A renormalized lower bound for a spin-½ chain with XXZ and ZZ terms

Each site n ∈ ℤ has a spin ½, with Pauli matrices Xₙ, Yₙ, Zₙ, and

H = Σₙ [XₙXₙ₊₁Zₙ₊₂ − ZₙZₙ₊₁].

Bound the ground-state energy per site, e, by consistent marginals that a matrix-product tensor compresses.

Bounds are rounded outwards (lower ones down, upper ones up). Gaps come from the printed numbers.

Take the matrix-product state with A(↑) = [[5, 0], [0, 0]] and A(↓) = [[0, 2], [−2, 0]]. On the entries 11, 12, 22 of a symmetric M, its transfer map M → ΣAMAᵀ is [[25, 0, 4], [0, −4, 0], [4, 0, 0]], with leading eigenvalue (25 + √689)/2 ≈ 25.62. Contracting with the fixed point [[0.865, 0], [0, 0.135]] (shown rounded) on both sides gives ⟨XₙXₙ₊₁Zₙ₊₂⟩ = −0.28286 and ⟨ZₙZₙ₊₁⟩ = 0.90717, so e ≤ −1.1900. Bond dimension χ = 32 gives e ≤ −1.20124. The best product state found has −1.00000, which puts the correlation energy at about 0.20124. Gaps to −1.20124, in brackets below, are fractions of that.

Minimizing the energy over density matrices of a window whose left and right marginals agree gives e ≥ −1.415 on 3 sites (106%), −1.367 on 4 (82%), −1.2077 on 5 (3.2%), −1.2072 on 6 (3.0%), −1.2072 on 7 (3.0%) and −1.2072 on 8 (3.0%), the last in 9 s.

Beyond six sites, keep only ω = (1⊗W⊗1)ρ(1⊗W⊗1)ᵀ, of side 4χ², where W sends the inner spins to the product of their matrices: ↑↑ → [[25, 0], [0, 0]], ↑↓ → [[0, 10], [0, 0]], ↓↑ → [[0, 0], [−10, 0]], ↓↓ → [[−4, 0], [0, −4]], and so on. If R and L multiply in one more spin's matrix on the right and on the left, the next length's ω′ ⪰ 0 has tr_right ω′ = (1⊗R)ω(1⊗R)ᵀ and tr_left ω′ = (L⊗1)ω(L⊗1)ᵀ. The state is also averaged over the rotation by π about z, which the six-site ρ must respect. The true state meets all these conditions whatever the tensor, so each entry below is a lower bound on e. A column ends when it stalls, closes the gap or grows costly.

sites | side of ρ | the tensor above | a χ = 3 tensor with energy −1.20073 | a χ = 4 tensor with energy −1.20117
8 | 256 | −1.2072 (3.0%), 0.1 s | −1.2072 (3.0%), 0.5 s | −1.2072 (3.0%), 3 s
12 | 4096 | −1.2071 (2.9%), 0.2 s | −1.2063 (2.5%), 2 s | −1.20205 (0.40%), 13 s
16 | 65536 | not run | −1.2063 (2.5%), 3 s | −1.20203 (0.39%), 26 s
24 | 2²⁴ | not run | not run | −1.20203 (0.39%), 57 s

Compression leaves a gap of 0.00079 at best in this table, 7.5 times smaller than the 0.00596 of eight full sites. A random χ = 2 tensor gives −1.2071 (2.9%) on 12 sites. Altogether −1.20203 ≤ e ≤ −1.20124. The lower bound comes from the table's entry for 24 sites and χ = 4, and the upper from the state with χ = 32, by separate certificates that are not printed.

uncertified mean | optimum on 24 sites, χ = 4 | a trial state of large χ
XₙXₙ₊₁Zₙ₊₂ | −0.3419 | −0.3384
ZₙZₙ₊₁ | 0.8601 | 0.8628